Lowest energy at 8 flux quanta per cell in a rectangular lattice with plane group p2mm

A spinless charge in the infinite plane has H = (−i∇ − A)² + V, with

V = −0.4 C₁ − 0.6 C₂
C₁ = cos x
C₂ = cos 2x cos y

The coordinates are the phases bᵢ·r of the cell's reciprocal basis, so ∇² = ∂x² + 1.5∂y², with energies in units of ħ²b₁²/2m. Reciprocal vectors G = (h, j) have integer entries, and |G|² = h² + 1.5j². Lengths are in units of 1/b₁. The field B = curl A is uniform, and B times the cell's area is 2π × 8. Bound the bottom E₀ of the spectrum.

Bounds are rounded outwards (lower ones down, upper ones up) unless marked ≈, and the factors exp(−X/2) and √(1 − exp(−X)) below are rounded up. Percentages come from the printed numbers.

The cell's area is 4π²/√1.5, so B ≈ 1.559394, and without V the Landau levels are (2n + 1)B. Term by term, V ≥ v = −(0.4×1 + 0.6×1) = −1. Hence E₀ ≥ B + v ≥ 0.559. By the diamagnetic inequality, E₀ is also at least its value with no field, which plane waves put above −0.093. To mix the two, let K = (−i∇ − A)² ≥ B and write H = 0.9K + (0.1K + V). The bracket is at least the bottom of −0.1∇² + V, which plane waves put above −0.483. So E₀ ≥ 0.9B − 0.483 ≥ 0.920, better than either.

Let P project on the lowest Landau level. It turns a wave exp(iG·r) into exp(−X/2) times a unitary, with X = |G|²/2B. These are the waves of V and V²:

wave | G² | sum of coefficients' sizes ≤ | X | exp(−X/2) ≤
C₁ | 1 | 1 | 0.3206 | 0.852
C₂ | 5.5 | 1 | 1.7635 | 0.415
C₃ = cos x cos y | 2.5 | 1 | 0.802 | 0.670
C₄ = cos 2x | 4 | 1 | 1.283 | 0.527
C₅ = cos 2y | 6 | 1 | 1.92 | 0.383
C₆ = cos 3x cos y | 10.5 | 1 | 3.37 | 0.186
C₇ = cos 4x | 16 | 1 | 5.13 | 0.077
C₈ = cos 4x cos 2y | 22 | 1 | 7.05 | 0.030

So ‖PVP‖ ≤ 0.4×0.852 + 0.6×0.415 = 0.5898. Each wave leaks out of the level with amplitude √(1 − exp(−X)), so the squared coupling to higher levels is at most (0.4×0.524 + 0.6×0.911)² ≤ 0.572. It's also at most ‖PV²P‖, and
V² = 0.17 + 0.24 C₃ + 0.08 C₄ + 0.09 C₅ + 0.24 C₆ + 0.09 C₇ + 0.09 C₈
makes that at most 0.17 + 0.24×0.67 + 0.08×0.527 + 0.09×0.383 + 0.24×0.186 + 0.09×0.077 + 0.09×0.03 ≤ 0.462. The two blocks of H are at least B − 0.5898 ≥ 0.9695 and 3B + v ≥ 3.6781. The 2×2 matrix with that diagonal and squared coupling 0.462 gives E₀ ≥ 0.808, which is no improvement. From above, the level's Gaussian state damps each wave by exp(−X). Centred at (0, 0)π, where C₁ ≈ 1.00 and C₂ ≈ 1.00, it gives E₀ ≤ 1.167.

The unitaries for (1, 0) and (0, 1) commute up to exp(±2πi × 1/8), so they reduce to 8×8 clock and shift matrices, times phases exp(iθ₁) and exp(iθ₂). Now let P keep N levels. At each θ, Ritz's method gives an upper bound. Any E < (2N + 1)B + v is a lower one if no eigenvalue falls below it on subtracting [PV²P − (PVP)²]/[(2N + 1)B + v − E] (Schur). The best state's energy is stationary in θ, so a grid of half-spacing δ misses it by at most ½Σ|V(G)|(|h| + |j|)²δ² ≈ 2.90δ², an allowance that the lower bounds include.

N | (2N + 1)B + v | E₀ ≥ | E₀ ≤ | width/(B − E₀) | allowance for θ | time
1 | 3.68 | 1.076 | 1.121 | 9.7% | 0.00015 | 0.9 s
2 | 6.80 | 1.093 | 1.107 | 3.0% | 0.00015 | 1.2 s
4 | 13.03 | 1.09698 | 1.09792 | 0.20% | 0.00015 | 1.5 s
8 | 25.51 | 1.09710 | 1.09727 | 0.037% | 0.00015 | 4.6 s

So 1.09710 ≤ E₀ ≤ 1.09727, and the lattice lowers the energy by between 0.46212 and 0.46230. The lowest level's upper bound alone finds 95% of the proved 0.46212. At other fields:

flux quanta | B | E₀ | B − E₀
0 | 0 | [−0.093, −0.092] | [0.092, 0.093]
4 | 0.7797 | [0.457, 0.458] | [0.321, 0.323]
8 | 1.559394 | [1.09710, 1.09727] | [0.46212, 0.46230]
16 | 3.1188 | [2.492, 2.493] | [0.625, 0.627]